Which orbitals give the best lower bound from a few operators: one F–F σ bond and three lone pairs of F₂ at 1.65 Å

F₂, with its nuclei 1.65 Å apart along z. We keep 8 electrons in 5 atom-centred combinations of RHF/cc-pVTZ orbitals, and freeze the other 10. They are 1 = px(F1), 2 = py(F1), 3 = px(F2), 4 = p(F1→F2), 5 = p(F2→F1).

Let a_p and b_p remove an up and a down electron from orbital p, and E_pq = a_p†a_q + b_p†b_q. Then H = Σ h_pq E_pq + ½ Σ (pq|rs) (E_pq E_rs − δ_qr E_ps) is defined by these rounded integrals, with h_pq = h_qp and (pq|rs) = (qp|rs) = (rs|pq). Any others are set to zero. That can drop small repulsion integrals. With that and the rounding, this H is only a model of the active space. Energies are in millihartree.
h11 = −5036, h22 = −5033, h33 = −4013, h44 = −5187, h55 = −4238, h13 = −8, h45 = −113
(11|11) = 929, (11|22) = 837, (11|33) = 304, (11|44) = 839, (11|55) = 340, (22|22) = 929, (22|33) = 303, (22|44) = 839, (22|55) = 340, (33|33) = 929, (33|44) = 340, (33|55) = 839, (44|44) = 947, (44|55) = 393, (55|55) = 947
(12|12) = 46, (14|14) = 50, (24|24) = 50, (35|35) = 50, (45|45) = 9
(11|13) = −6, (11|45) = −11, (22|13) = −5, (22|45) = −11, (33|13) = −6, (33|45) = −11, (44|13) = −3, (44|45) = −5, (55|13) = −3, (55|45) = −5
(13|45) = 2, (14|35) = 4

E₀ is the lowest energy of this finite-basis H for 8 electrons with total spin 0. ⟨H⟩ is linear in the moments γ_pq = ⟨E_pq⟩ and Γ(pq|rs) = ⟨E_pq E_rs⟩ − δ_qr γ_ps, the spin-free one- and two-electron reduced density matrices (RDMs). As H is real, we can take the state to be real, with γ_pq = γ_qp and Γ(pq|rs) = Γ(rs|pq) = Γ(qp|sr). Minimizing ⟨H⟩ over all values of the moments that meet a chosen set of necessary conditions is a semidefinite program, and gives a lower bound (the variational 2-RDM method, or bootstrap).

Our operators are the excitations E_pq, the triplet excitations M_pq = √6 b_p†a_q, the singlet pairs S_pq = b_q a_p + b_p a_q, the triplet pairs T_pq = √6 a_q a_p, the hole pairs S† and T†, and c_p = √2 a_p and c†. The square roots only clear fractions. Averaging a state over all directions of its spin leaves γ and Γ unchanged, so we always do so, for trial states too. Then γ and Γ determine the averages of our operators' products. Normal ordering gives
⟨E_pq†E_rs⟩ = δ_pr γ_qs + Γ(qp|rs)
⟨M_pq†M_rs⟩ = 3δ_pr γ_qs − Γ(qp|rs) − 2Γ(qs|rp)
⟨S_pq†S_rs⟩ = Γ(pr|qs) + Γ(ps|qr)
⟨c_p†c_q⟩ = γ_pq
For holes, replace γ_pq by 2δ_pq − γ_pq, and add 2δ_pq w_rs + 2δ_rs w_pq − δ_ps w_rq − δ_rq w_ps to each Γ(pq|rs), where w = δ − γ.

The N-representability conditions that we impose are:
- Sum rules, two for the number of electrons and one for the total spin: Σ γ_pp = 8, Σ_r Γ(pq|rr) = 7γ_pq and Σ_r Γ(pr|rq) = −2γ_pq.
- Box bounds: 0 ≤ γ_pp ≤ 2, 0 ≤ Γ(pp|qq) ≤ 4, and any other γ is within ±1 and Γ within ±2.
- ⟨A†A⟩ ≥ 0 for each single operator A above.
- The square O†O has ⟨O†O⟩ ≥ 0 for every real combination O of the operators in a chosen basis, so that their moment matrix ⟨A†B⟩ is positive semidefinite. It has a block for each type of operator, and the constant 1 counts as type E. Complete blocks give the P (S, T), Q (S†, T†) and G (E, M) conditions. With only two holes, Q alone would already be exact.

This H is small enough to diagonalize, so we do that first. To make a trial state, we take the main kets of the exact lowest state, and optimize and round their amplitudes. This trial state, which we don't normalize, gives an upper bound. In its kets, pq creates the singlet pair a_p†b_q† + a_q†b_p†, and pp creates a_p†b_p†.
ψ = 20|11 22 33 45⟩ + 10|11 22 33 44⟩ + 10|11 22 33 55⟩ − |11 22 44 55⟩
Its energy is U ≈ −21975.818, and its correlation energy, counted from the determinant of its most occupied natural orbitals, is 93. The orbitals hold 2.00, 2.00, 2.00, 1.00 and 1.00 electrons. By the gap we mean U minus the lower bound, and by a gain or loss a rise or fall of the lower bound. We also solve with complete blocks beforehand, and use that bound and E₀ to judge our progress and decide when to stop.

We start with an empty basis. The bound is then −22736.

A complete block is the same condition in any orbitals, but a few operators are not, and nor are the box bounds. We add up to 21 operators in these orbitals, and then start again in localized orbitals that span the same space. To set that budget, we made a first run in each set of orbitals, not shown here. Each could go past 9 operators while its gap was still large, but had to stop once it had 21 or more. They added 21 and 21 respectively, and both were cut off with their gaps still large. We took the smallest number, but at least 9. At each step we look for single operators or small groups that would rule out the current minimizer, and shortlist them, mainly by cheap estimates that use ψ. We try each candidate by solving again, and keep the one that raises the bound most per operator. Those that we show or work through are picked afterwards: the winner, and a sample that favours large gains and violations. Choices are made before rounding, and ties or very near ties are broken arbitrarily. Gains, losses and computed bounds follow from the rounded gaps, so a very small gain or loss shows as zero. Moments, matrix entries, weights and other diagnostics are each rounded from unrounded values, so they can disagree in the last digits, or show as zero when small. Numbers are computed in floating point unless they are called proved. Proved bounds are rounded outwards, and the windows between them come from the printed numbers, as do percentages. By the minimizer we mean the optimal moments, taken near their analytic centre if they aren't unique.

The dual solution is a certificate: it writes ⟨H⟩ as the bound plus nonnegative terms, such as weighted squares. A term's slack is its value in ψ, so the slacks add up to the gap and show where the bound, or ψ, falls short. In a tight certificate, an operator's square can therefore have a large weight only if the operator nearly annihilates ψ. A certificate's split into squares isn't unique, so squares that we quote in different places can come from different splits.

Step 1. The gap is 760. We try 22 candidates, and show 9.
Terms with most slack, taking at most one from each block: 50(2 + Γ(14|14)) has 100; 50(2 + Γ(24|24)) has 100; 50(2 + Γ(35|35)) has 99.
(a) The minimizer has Γ(12|12) = −2 (0.00 in ψ; coefficient 46 in ⟨H⟩, counting every term with this moment), γ22 = 1 (2.00 in ψ), γ11 = 2, Γ(11|22) = 2 and Γ(12|21) = −1. For O = M12 − 0.8 M21,
⟨O†O⟩ = [3γ22 − 2Γ(11|22) − Γ(12|21)] + 0.64[3γ11 − 2Γ(11|22) − Γ(12|21)] + 4.8Γ(12|12) = 0.00 + 1.92 − 9.60 = −7.68, against 0 in ψ.
Adding M12 and M21 would constrain Γ(12|12), whose box-bound term has slack 92. They gain 70.
(b) The minimizer has Γ(14|14) = −2 (0.00 in ψ; coefficient 50 in ⟨H⟩), Γ(24|24) = −2 (0.00 in ψ; coefficient 50 in ⟨H⟩), γ44 = 2, Γ(11|11) = 2, Γ(22|22) = 0 and Γ(44|44) = 2. For O = S11† + S22† + S44†,
⟨O†O⟩ = [4 − 4γ11 + 2Γ(11|11)] + [4 − 4γ22 + 2Γ(22|22)] + [4 − 4γ44 + 2Γ(44|44)] + 4Γ(12|12) + 4Γ(14|14) + 4Γ(24|24) = 0.00 + 0.00 + 0.00 − 8.00 − 8.00 − 8.00 = −24.00, against 0.4 in ψ.
Adding S11†, S22† and S44† would constrain Γ(14|14), Γ(24|24) and Γ(12|12), whose box-bound terms have slack 100 + 100 + 92 = 292. They gain 292.
(c) The minimizer has Γ(11|44) = 4 (2.00 in ψ) and Γ(14|41) = −2. For O = M14 − M41,
⟨O†O⟩ = [3γ44 − 2Γ(11|44) − Γ(14|41)] + [3γ11 − 2Γ(11|44) − Γ(14|41)] + 6Γ(14|14) = 0.00 + 0.00 − 12.00 = −12.00, against 3.0 in ψ.
Adding M14 and M41 would constrain Γ(14|14), whose box-bound term has slack 100. They gain 77.
Gains from other candidates: M13 and M45 → 20; M24 and M42 → 76; M41, M43 and M53 → 27; S11, S22 and S44 → 191; S11† and S44† → 100; c4† and c5† → 28.
We keep S11†, S22† and S44†.

Step 2. The gap is 468. We try 22 candidates, and show 10.
(a) The minimizer has Γ(45|45) = −2 (0.20 in ψ; coefficient 9 in ⟨H⟩), γ44 = 2 (1.00 in ψ), γ55 = 2 (1.00 in ψ), Γ(44|44) = 2 and Γ(55|55) = 2. For O = S44† + S55†,
⟨O†O⟩ = [4 − 4γ44 + 2Γ(44|44)] + [4 − 4γ55 + 2Γ(55|55)] + 4Γ(45|45) = 0.00 + 0.00 − 8.00 = −8.00, against 1.6 in ψ.
Adding S55† would constrain Γ(45|45), whose box-bound term has slack 20. It gains 18.
(b) The minimizer has Γ(35|35) = −2 (−0.02 in ψ; coefficient 50 in ⟨H⟩), γ33 = 1 (2.00 in ψ) and Γ(35|53) = −1. For O = E53 + 0.8 E35,
⟨O†O⟩ = [γ33 + Γ(35|53)] + 0.64[γ55 + Γ(35|53)] + 1.6Γ(35|35) = 0.00 + 0.64 − 3.20 = −2.56, against 1.0 in ψ.
Adding E35 and E53 would constrain Γ(35|35), whose box-bound term has slack 99. They gain 75.
Gains from other candidates: the constant and E45 → 2; E14, E35 and E53 → 107; E22 and E45 → 2; E22 and E54 → 2; E35, E41 and E53 → 107; M13 and M45 → 20; M35 and M53 → 75; M41, M43 and M53 → 27.
We keep E35 and E53.

Step 3. The gap is 393. We try 22 candidates, and show 8.
(a) The minimizer has Γ(14|53) = −2 (0.00 in ψ; coefficient 8 in ⟨H⟩), γ11 = 2, γ33 = 1.49, Γ(14|41) = −2 and Γ(35|53) = −1. For O = E41 + 0.9 E53,
⟨O†O⟩ = [γ11 + Γ(14|41)] + 0.81[γ33 + Γ(35|53)] + 1.8Γ(14|53) = 0.00 + 0.40 − 3.60 = −3.20, against 1.8 in ψ.
Adding E41 would constrain Γ(14|35) and Γ(14|53), whose box-bound terms have slack 16 + 16 = 32. It gains 32.
(b) The minimizer has Γ(45|45) = −2 (0.20 in ψ; coefficient 9 in ⟨H⟩), γ44 = 2 (1.00 in ψ), γ55 = 1.51, Γ(44|44) = 2 and Γ(55|55) = 1.02. For O = S44† + S55†,
⟨O†O⟩ = [4 − 4γ44 + 2Γ(44|44)] + [4 − 4γ55 + 2Γ(55|55)] + 4Γ(45|45) = 0.00 + 0.00 − 8.00 = −8.00, against 1.6 in ψ.
Adding S55† would constrain Γ(45|45), whose box-bound term has slack 20. It gains 18.
(c) The minimizer has Γ(11|13) = 2 (0.00 in ψ; coefficient −12 in ⟨H⟩), Γ(11|11) = 2, Γ(11|33) = 2.98 and Γ(13|31) = −1.49. For O = M11 + 0.9 M31,
⟨O†O⟩ = [3γ11 − 3Γ(11|11)] + 0.81[3γ11 − 2Γ(11|33) − Γ(13|31)] − 5.4Γ(11|13) = 0.00 + 1.24 − 10.80 = −9.56, against less than 0.1 in ψ.
Adding M11 and M31 would constrain Γ(11|13), whose box-bound term has slack 5. They gain 10.
Gains from other candidates: E14 → 32; E45 and E54 → 15; E51 → 2; M13 and M45 → 20; c4† and c5† → 48.
We keep E41, which moves an electron from px(F1) to p(F1→F2).

Step 4. The gap is 361. We try 22 candidates, and show 9.
Terms with most slack: 296(1 − γ45) has 59; the square of S55† with weight 136 has 54; 51(1 − γ13) has 51.
(a) The minimizer has γ44 = 2.00 (1.00 in ψ), γ55 = 1.51 (1.00 in ψ) and γ45 = 1 (0.80 in ψ; coefficient −226 in ⟨H⟩). For O = c4† + 0.8 c5†,
⟨O†O⟩ = [2 − γ44] + 0.64[2 − γ55] − 1.6γ45 = 0.00 + 0.31 − 1.60 = −1.29, against 0.36 in ψ.
Adding c4† and c5† would constrain γ45, whose box-bound term has slack 59. They gain 41.
(b) The minimizer has Γ(45|45) = −2 (0.20 in ψ; coefficient 9 in ⟨H⟩), Γ(44|44) = 2.00 and Γ(55|55) = 1.03. For O = S44† + S55†,
⟨O†O⟩ = [4 − 4γ44 + 2Γ(44|44)] + [4 − 4γ55 + 2Γ(55|55)] + 4Γ(45|45) = 0.00 + 0.02 − 8.00 = −7.98, against 1.6 in ψ.
Adding S55† would constrain Γ(45|45), whose box-bound term has slack 20. It gains 18.
Gains from other candidates: E13, E45 and E54 → 30; E22, E31 and E54 → 19; E43 → 2; E45 and E54 → 14; M13 and M33 → 10; M45 and M54 → 14; S13† → 6.
We keep c4† and c5†.

Step 5. The gap is 320. We try 22 candidates, and show 9.
(a) The minimizer has Γ(45|45) = −2 (0.20 in ψ; coefficient 9 in ⟨H⟩), γ44 = 1, γ55 = 1.02, Γ(44|44) = 0 and Γ(55|55) = 0.05. For O = S44† + S55†,
⟨O†O⟩ = [4 − 4γ44 + 2Γ(44|44)] + [4 − 4γ55 + 2Γ(55|55)] + 4Γ(45|45) = 0.00 + 0.02 − 8.00 = −7.98, against 1.6 in ψ.
Adding S55† would constrain Γ(45|45), whose box-bound term has slack 20. It gains 18.
(b) The minimizer has γ13 = 1 (0.00 in ψ; coefficient −16 in ⟨H⟩), γ11 = 2 and γ33 = 1.98. For O = c1† + c3†,
⟨O†O⟩ = [2 − γ11] + [2 − γ33] − 2γ13 = 0.00 + 0.02 − 2.00 = −1.98, against less than 0.01 in ψ.
Adding c1† and c3† would constrain γ13, whose box-bound term has slack 51. They gain 66, though neither helps alone.
(c) For O = S44 + S55,
⟨O†O⟩ = 2Γ(44|44) + 2Γ(55|55) + 4Γ(45|45) = 0.00 + 0.10 − 8.00 = −7.90, against 1.6 in ψ.
Adding S44 and S55 would constrain Γ(45|45), whose box-bound term has slack 20. They gain 18.
Gains from other candidates: E14 → 7; E51 → 1; M11, M13 and M33 → 18; M11 and M31 → 12; M45 and M54 → 18; S45† → 0.
We keep c1† and c3†. Since c3† puts an electron into the nearly full px(F2), it nearly annihilates ψ, and its square averages to only 0.0020 there. The new certificate has c3† in the square of c1† + 0.35 c3†, with weight 123.

In tables, O combines the new operators, and perhaps some already in the basis, so that its square has a negative average at the minimizer.

Steps 6 to 11, showing only what we keep:
step | gap | add | O | ⟨O†O⟩ | in ψ | gain
6 | 254.0 | S55† | S44† + S55† | −8.0 | 1.6 | 18.0
7 | 236.0 | S45† | S44† + 0.4 S45† | −0.56 | 0.016 | 12.6
8 | 223.4 | M44, M54 | M54 + 0.6 M44 | −2.4 | 0.02 | 95.2
9 | 128.2 | S33† | S33† + S55† | −1.7 | 0.32 | 16.1
10 | 112.1 | S13† | S13† − S33† | −6.9 | <0.01 | 20.3
11 | 91.8 | M31 | M31 − 0.9 M54 | −4.5 | 0.49 | 8.0

Step 12. The gap is 83.8. We try 22 candidates, and show 4.
The off-diagonal moments that lower the minimizer's energy most, relative to ψ, are Γ(24|42) = −1.41 (−1.00 in ψ; coefficient 50 in ⟨H⟩), Γ(13|22) = 2 (0.00 in ψ; coefficient −10 in ⟨H⟩), Γ(45|54) = −0.42 (0.80 in ψ; coefficient 9 in ⟨H⟩) and Γ(13|45) = −2 (0.00 in ψ; coefficient 4 in ⟨H⟩).
Gains from some candidates: E13, E22 and E54 → 9.0; E22, E31 and E45 → 10.2; M45 → 1.9; T13† and T45† → 2.9.
A larger group can help where its members can't. So when progress is slow, we may also add many of a block's operators at once, and repeatedly drop those that the certificate needs least. Of the groups along the way that are small enough for one step (never over 14) and keep over 15% of the gain that the pruning starts with, we take the one that gains most per operator. Blocks that are hardly violated or lack fewer than four operators are left out. A dash means that the operators added gain too little to be worth pruning, or that pruning left no such group.
block | lowest eigenvalue if complete | missing operators | gain from all | group left by pruning | its gain | per operator
E | −3.8 | 23 | 81.8 | – | – | –
M | −5.2 | 22 | 66.0 | M33, M45 | 30.7 | 15.4
S | −1.3 | 15 | 2.6 | – | – | –
S† | −2.7 | 8 | 66.5 | – | – | –
T | −0.52 | 10 | 0.0 | – | – | –
T† | −2.6 | 10 | 4.2 | – | – | –
We keep M33 and M45.

Steps 13 and 14, showing only what we keep:
step | gap | add | O | ⟨O†O⟩ | in ψ | gain
13 | 53.1 | M13 | M13 + 0.9 M33 + 0.7 M44 | −1.8 | 1.2 | 10.3
14 | 42.8 | M55 | M31 − M55 + 0.8 M13 − 0.7 M44 | −3.3 | 0.22 | 5.3

With 21 operators added, the bound is −22013.3 and the gap is 37.5.

The sum-of-squares certificate for the conditions that we chose, rounded to rational numbers and verified in exact arithmetic, proves E₀ ≥ −22013.3. These are some of its main squares:
weight | operator | slack
195 | S33† + 0.06 S55† + 0.03 S13† − 0.03 S11† | 0.1
61 | M44 + 0.79 M33 + 0.77 M54 − 0.35 M45 + … | 7.9
28 | M45 + 0.6 M55 − 0.49 M33 + 0.1 M54 + … | 1.6
To see why S33† and S55† go together, note that S33†|11 22 44 55⟩ = S55†|11 22 33 44⟩. These kets have amplitudes −1 and 10 in ψ, so they cancel in S33† + 0.1 S55†. Its square averages to 0 in ψ, against 0.0040 for S33† alone.
Note that M45|11 22 33 55⟩ = −M55|11 22 33 45⟩. These kets have amplitudes 10 and 20 in ψ, so they cancel in M45 + 0.5 M55. Its square averages to 0 in ψ, against 0.60 for M45 alone.

With the trial state, we have proved −22013.3 ≤ E₀ ≤ −21975.8, a window of 37.5, or 40% of ψ's correlation energy. Our earlier diagonalization gave E₀ ≈ −21976.7, so the lower bound is off by 36.6 and the upper by 0.9.

Now take localized orbitals. In terms of the first set of orbitals χ, they are:
1 = px(F1) ≈ χ1
2 = py(F1) ≈ χ2
3 = px(F2) ≈ χ3
4 = σ(F1–F2) ≈ 0.71χ4 + 0.71χ5
5 = σ*(F1–F2) ≈ 0.71χ4 − 0.71χ5
The integrals are rounded afresh, so E₀ may change a little:
h11 = −5036, h22 = −5033, h33 = −4013, h44 = −4826, h55 = −4599, h13 = −8, h45 = −474
(11|11) = 929, (11|22) = 837, (11|33) = 304, (11|44) = 578, (11|55) = 600, (22|22) = 929, (22|33) = 303, (22|44) = 578, (22|55) = 600, (33|33) = 929, (33|44) = 578, (33|55) = 600, (44|44) = 669, (44|55) = 661, (55|55) = 688
(12|12) = 46, (14|14) = 24, (15|15) = 26, (24|24) = 24, (25|25) = 26, (34|34) = 24, (35|35) = 26, (45|45) = 277
(11|13) = −6, (11|45) = 249, (22|13) = −5, (22|45) = 249, (33|13) = −6, (33|45) = −249, (55|13) = −5
(14|15) = 24, (14|34) = 4, (14|35) = −2, (15|34) = 2, (24|25) = 24, (34|35) = −24

As before, we first diagonalize H, solve with complete blocks, and make a trial state:
ψ = 50|11 22 33 44⟩ − 17|11 22 33 55⟩ − |11 22 44 55⟩ − |22 33 44 55⟩
Its energy is U ≈ −21978.439, and its correlation energy, counted from its first ket, is 94. The orbitals hold 2.00, 2.00, 2.00, 1.79 and 0.21 electrons.

With the same starting basis, the bound is −26709.

Step 1. The gap is 4731. We try 22 candidates, and show 9.
Terms with most slack: 620(2 − Γ(33|45)) has 1239; 376(2 + Γ(11|45)) has 753; 376(2 + Γ(22|45)) has 753.
(a) The minimizer has γ13 = 1 (0.00 in ψ; coefficient −16 in ⟨H⟩), Γ(13|44) = −1 (0.00 in ψ; coefficient 0 in ⟨H⟩), Γ(14|43) = −2 (0.00 in ψ; coefficient 8 in ⟨H⟩), γ11 = 2, γ33 = 2, Γ(11|44) = 4, Γ(14|41) = −2, Γ(33|44) = 4 and Γ(34|43) = −2. For O = M41 − M43,
⟨O†O⟩ = [3γ11 − 2Γ(11|44) − Γ(14|41)] + [3γ33 − 2Γ(33|44) − Γ(34|43)] − 2[3γ13 − 2Γ(13|44) − Γ(14|43)] = 0.00 + 0.00 − 14.00 = −14.00, against 1.2 in ψ.
Adding M41 and M43 would constrain Γ(14|43) and γ13, whose box-bound terms have slack 25 + 7 = 32. They gain 40. The new minimizer satisfies this square mainly by moving Γ(13|44) from −1 to 2.
(b) The minimizer has Γ(11|45) = −2 (0.00 in ψ; coefficient 498 in ⟨H⟩) and Γ(44|45) = 2 (0.00 in ψ; coefficient 0 in ⟨H⟩). For A = E45, B = E11, C = E44 and D = E54,
⟨A†A⟩ = γ55 + Γ(45|54) = 0
⟨A†B⟩ = Γ(11|45) = −2, ⟨B†B⟩ = γ11 + Γ(11|11) = 4
⟨A†C⟩ = γ45 + Γ(44|45) = 2.29, ⟨B†C⟩ = Γ(11|44) = 4, ⟨C†C⟩ = γ44 + Γ(44|44) = 4
⟨A†D⟩ = Γ(45|45) = −2, ⟨B†D⟩ = Γ(11|45) = −2, ⟨C†D⟩ = Γ(44|45) = 2, ⟨D†D⟩ = γ44 + Γ(45|54) = 2
So O = A + 0.8B − 0.8C + 0.7D has ⟨O†O⟩ = −13, against 0.5 in ψ.
Adding E11, E44, E45 and E54 would constrain Γ(11|45), Γ(45|45) and Γ(44|45), whose box-bound terms have slack 753 + 385 + 147 = 1285. They gain 1240.
(c) The minimizer has Γ(22|45) = −2 (0.00 in ψ; coefficient 498 in ⟨H⟩), Γ(24|52) = −2 (0.00 in ψ; coefficient 48 in ⟨H⟩), γ44 = 2, γ45 = 0.29, γ55 = 0, Γ(22|44) = 4, Γ(22|55) = 0, Γ(24|42) = −2 and Γ(25|52) = 0. For O = M24 − M25,
⟨O†O⟩ = [3γ44 − 2Γ(22|44) − Γ(24|42)] + [3γ55 − 2Γ(22|55) − Γ(25|52)] − 2[3γ45 − 2Γ(22|45) − Γ(24|52)] = 0.00 + 0.00 − 13.74 = −13.74, against 0 in ψ.
Adding M24 and M25 would constrain Γ(22|45) and Γ(24|52), whose box-bound terms have slack 753 + 192 = 945. They gain 471.
Gains from other candidates: M11, M31 and M45 → 406; M15, M35, M41 and M43 → 248; M41 and M51 → 615; M42 and M52 → 615; S14 and S15 → 280; S24† and S25† → 531.
We keep E11, E44, E45 and E54.

Step 2. The gap is 3491. We try 23 candidates.
Terms with most slack: 630(2 − Γ(33|45)) has 1260; 366(2 + Γ(22|45)) has 732; 180(2 − Γ(45|55)) has 360.
Off the diagonal, the energy is lowered most by Γ(22|45) = −2 (0.00 in ψ; coefficient 498 in ⟨H⟩), Γ(33|45) = 2 (0.00 in ψ; coefficient −498 in ⟨H⟩) and Γ(11|45) = −0.68 (0.00 in ψ; coefficient 498 in ⟨H⟩).
As a check, we then solve for each operator not yet in block E, with these gains: the constant → 386; E12 → 0; E13 → 35; E14 → 0; E15 → 0; E21 → 0; E22 → 231; E23 → 0; E24 → 0; E25 → 0; E31 → 24; E32 → 0; E33 → 1196; E34 → 0; E35 → 0; E41 → 0; E42 → 0; E43 → 0; E51 → 0; E52 → 0; E53 → 0; E55 → 368.
The best of these is also the best of our candidates. We keep E33, which counts the electrons in px(F2). Note that E33|11 22 33 44⟩ = E11|11 22 33 44⟩. So this ket of ψ is annihilated by E33 − E11. Its square averages to 0.003 in ψ, against 4.0 for E33 alone. The new certificate has E33 in the square of E45 − 0.78 E33 + 0.48 E11 + 0.45 E54 + …, with weight 270.

Step 3. The gap is 2295. We try 22 candidates, and show 6.
Terms with most slack: 384(2 + Γ(22|45)) has 767; 96(2 + Γ(14|51)) has 192; 96(2 + Γ(24|52)) has 192.
Off the diagonal, the energy is lowered most by Γ(22|45) = −2 (0.00 in ψ; coefficient 498 in ⟨H⟩), Γ(33|45) = 1.21 (0.00 in ψ; coefficient −498 in ⟨H⟩) and γ45 = 0.40 (0.00 in ψ; coefficient −948 in ⟨H⟩).
add | O | ⟨O†O⟩ | in ψ | gain
E22 | E45 + 0.8 E22 − 0.8 E33 | −4.5 | 0.21 | 887
M11, M45 | M45 − 0.8 M11 | −4.0 | 0.62 | 120
M24, M25 | M24 − M25 | −14 | 0 | 589
S24, S25 | S25 + 0.9 S24 | −4.9 | 1.7 | 274
S24†, S25† | S24† + S25† | −8.8 | 0 | 483
S33†, S45† | S33† − 0.9 S45† | −6.7 | <0.01 | 96
We keep E22, which counts the electrons in py(F1). Note that E33|11 22 33 44⟩ = E22|11 22 33 44⟩. So this ket of ψ is annihilated by E33 − E22. Its square averages to 0.001 in ψ, against 4.0 for E33 alone. The new certificate has E22 in the square of E45 − 0.7 E33 + 0.46 E22 + 0.45 E54 + …, with weight 283, and its cross terms with E22 supply 381 of the coefficient 498 of Γ(22|45) in ⟨H⟩.

Steps 4 to 13, showing only what we keep:
step | gap | add | O | ⟨O†O⟩ | in ψ | gain
4 | 1408 | E55 | E55 − 0.9 E45 | −3.0 | 0.58 | 336
5 | 1072 | E34, E35, E43 | E34 − E35 + E43 | −12 | 0.2 | 328
6 | 744 | S11†, S22†, S44†, S55† | S11† + S22† + 0.8 S44† + 0.8 S55† | −35 | 0.9 | 308
7 | 436 | S45† | S11† + S45† | −8.0 | <0.01 | 192
8 | 243.8 | S33† | S33† + S55† | −8.0 | 3.4 | 71.9
9 | 171.9 | E14 | E14 + E43 | −3.8 | 0.21 | 60.2
10 | 111.7 | E13 | E13 − 0.7 E11 + 0.7 E44 | −5.5 | 0.20 | 36.4
11 | 75.3 | E31 | E33 − 0.9 E31 − 0.6 E13 | −2.5 | 4.0 | 34.8
12 | 40.5 | E15 | E15 + E43 | −3.7 | 0.21 | 14.8
13 | 25.73 | E53 | E14 − 0.7 E53 | −1.9 | 0.88 | 11.21

With 21 operators added, the bound is −21992.96 and the gap is 14.52.

The sum-of-squares certificate for the conditions that we chose, rounded to rational numbers and verified in exact arithmetic, proves E₀ ≥ −21992.97. These are some of its main squares:
weight | operator | slack
309 | E45 − 0.72 E33 + 0.47 E22 + 0.46 E11 + … | 0.3
56 | S22† + 0.21 S45† + 0.2 S11† + 0.12 S55† + … | 1.1
43 | S44† + 0.37 S55† + 0.1 S11† + 0.09 S45† | 0.2
Since S22† puts an electron into the nearly full py(F1), it nearly annihilates ψ, and its square averages to about 0 there.

With the trial state, we have proved −21992.97 ≤ E₀ ≤ −21978.43, a window of 14.54, or 15% of ψ's correlation energy. Our earlier diagonalization gave E₀ ≈ −21978.91, so the lower bound is off by 14.06 and the upper by 0.48.

Each set of orbitals has its own trial state, and complete blocks would leave them gaps of 0.910 and 0.467. So to compare them, we give how far each gap is above that:
operators added, at most | atom-centred orbitals | localized orbitals
0 | 759 | 4731
4 | 467 | 3491
8 | 319 | 1072
13 | 222.5 | 744
17 | 82.9 | 111.2
21 | 36.6 | 14.05